Anticommutation bounds for the Kitaev–Γ model on a ring of 10 with one edge capped

With Pauli matrices X, Y, Z on 11 sites, H is the sum of
−XᵢXⱼ − YᵢZⱼ − ZᵢYⱼ on i–j = 1–2, 5–6, 8–9
−YᵢYⱼ − XᵢZⱼ − ZᵢXⱼ on i–j = 1–10, 2–11, 3–4, 6–7
−ZᵢZⱼ − XᵢYⱼ − YᵢXⱼ on i–j = 1–11, 2–3, 4–5, 7–8, 9–10
Bound its lowest eigenvalue E₀.

Bounds, including those on the stars' eigenvalues, are rounded outwards (lower ones down, upper ones up). Percentages come from the printed bounds.

The 36 terms alone give E₀ ≥ −36×1 = −36. If strings P anticommute in pairs, (Σ cP)² = Σ c². Split H into such groups, and add up their minima:
  −X₁X₂ − Y₁Y₁₀ − Z₁Z₁₁ ≥ −√3
  −Y₁Z₂ − Y₂Y₁₁ − X₂Y₃ ≥ −√3
  −Z₁Y₂ − X₂Z₁₁ − Y₁X₁₁ ≥ −√3
  −X₅X₆ − Z₄Z₅ ≥ −√2
  −Y₅Z₆ − X₆Z₇ ≥ −√2
  −Z₅Y₆ − X₄Y₅ ≥ −√2
  −X₈X₉ − Z₇Z₈ ≥ −√2
  −Y₈Z₉ − Y₇X₈ ≥ −√2
  −Z₈Y₉ − X₉Y₁₀ ≥ −√2
  −X₁Z₁₀ − Y₉X₁₀ ≥ −√2
  −Z₁X₁₀ − Z₉Z₁₀ ≥ −√2
  −Z₂X₁₁ − X₁Y₁₁ ≥ −√2
  −Y₃Y₄ − Z₂Z₃ ≥ −√2
  −X₃Z₄ − Y₄X₅ ≥ −√2
  −Z₃X₄ − Y₂X₃ ≥ −√2
  −Y₆Y₇ − X₇Y₈ ≥ −√2
  −Z₆X₇ ≥ −1
So E₀ ≥ −3×√3 − 13×√2 − 1 ≥ −24.581.

Halving some terms between two groups does better:
  −0.5X₁X₂ − 0.5Y₁Y₁₀ − 0.5Z₁Z₁₁ ≥ −√0.75
  −0.5X₁X₂ − 0.5Y₂Y₁₁ − 0.5Z₂Z₃ ≥ −√0.75
  −0.5Y₁Z₂ − Z₁X₁₀ − X₁Y₁₁ ≥ −1.5
  −0.5Y₁Z₂ − 0.5Y₂Y₁₁ − 0.5Z₁Z₁₁ ≥ −√0.75
  −0.5Z₁Y₂ − X₂Z₁₁ − Y₁X₁₁ ≥ −1.5
  −0.5Z₁Y₂ − Z₂X₁₁ − X₂Y₃ ≥ −1.5
  −X₅X₆ − X₄Y₅ ≥ −√2
  −Y₅Z₆ − Y₆Y₇ ≥ −√2
  −0.5Z₅Y₆ − 0.5X₆Z₇ ≥ −√0.5
  −0.5Z₅Y₆ − 0.5Y₄X₅ ≥ −√0.5
  −X₈X₉ − Z₉Z₁₀ ≥ −√2
  −0.5Y₈Z₉ − 0.5Y₇X₈ ≥ −√0.5
  −0.5Y₈Z₉ − 0.5Y₉X₁₀ ≥ −√0.5
  −Z₈Y₉ − X₇Y₈ ≥ −√2
  −0.5Y₁Y₁₀ − 0.5Y₉X₁₀ ≥ −√0.5
  −X₁Z₁₀ − X₉Y₁₀ ≥ −√2
  −Y₃Y₄ − Z₄Z₅ ≥ −√2
  −0.5X₃Z₄ − 0.5Z₂Z₃ ≥ −√0.5
  −0.5X₃Z₄ − 0.5Y₄X₅ ≥ −√0.5
  −Z₃X₄ − Y₂X₃ ≥ −√2
  −0.5X₆Z₇ − 0.5Y₇X₈ ≥ −√0.5
  −Z₆X₇ − Z₇Z₈ ≥ −√2
So E₀ ≥ −3×√0.75 − 3×1.5 − 8×√2 − 8×√0.5 ≥ −24.069.

Or split H into stars, each with half of each of one site's bonds. Their lowest eigenvalues are at least −2.501 for {1,2} and −2.001 for {3…11}, so E₀ ≥ −23.011.

From above, take a stabilizer state with X₅X₆ = Y₅Z₆ = Y₁Y₁₀ = X₁Z₁₀ = Y₂Y₁₁ = X₂Z₁₁ = Y₃Y₄ = X₃Z₄ = Z₇Z₈ = X₇Y₈ = +1. Then Z₅Y₆ = X₅X₆·Y₅Z₆ = +1, Z₁X₁₀ = Y₁Y₁₀·X₁Z₁₀ = +1, Z₂X₁₁ = Y₂Y₁₁·X₂Z₁₁ = +1, Z₃X₄ = Y₃Y₄·X₃Z₄ = +1 and Y₇X₈ = Z₇Z₈·X₇Y₈ = +1. The other 21 terms average 0, as each anticommutes with one of these (X₁X₂ with Y₁Y₁₀, Y₁Z₂ with X₁Z₁₀, Z₁Y₂ with Y₁Y₁₀, X₈X₉ with Z₇Z₈, Y₈Z₉ with Z₇Z₈, Z₈Y₉ with X₇Y₈, Y₆Y₇ with X₅X₆, X₆Z₇ with Y₅Z₆, …). So E₀ ≤ −15×1 = −15.

A Lanczos vector on 2048 states certifies E₀ ≤ −20.06221. Relative to that upper bound, the groups are 20% off, the stars 15% and the stabilizer state 25%. A moment bound minimizes ⟨H⟩ requiring only ⟨O†O⟩ ≥ 0, for O in the span of 1 and:
  the 33 single Paulis (495 moments after symmetry): E₀ ≥ −34.095, 70% off
  the 36 terms, knowing only which anticommute (Lovász): E₀ ≥ −23.787, 19% off
  the terms, with their true products (537 moments, 0.1 s): E₀ ≥ −22.622, 13% off
  + all strings on a site or bond (4626 moments, 24 s): E₀ ≥ −20.525, 2.3% off

Uncertified means of each type of term:
term | Lovász | last relaxation | a ground state
XX | 0.603 | 0.523 | 0.501
YZ | 0.603 | 0.572 | 0.549
ZY | 0.603 | 0.525 | 0.500
YY | 0.674 | 0.572 | 0.561
XZ | 0.674 | 0.560 | 0.553
ZX | 0.674 | 0.596 | 0.584
ZZ | 0.685 | 0.584 | 0.571
XY | 0.685 | 0.570 | 0.564
YX | 0.685 | 0.597 | 0.588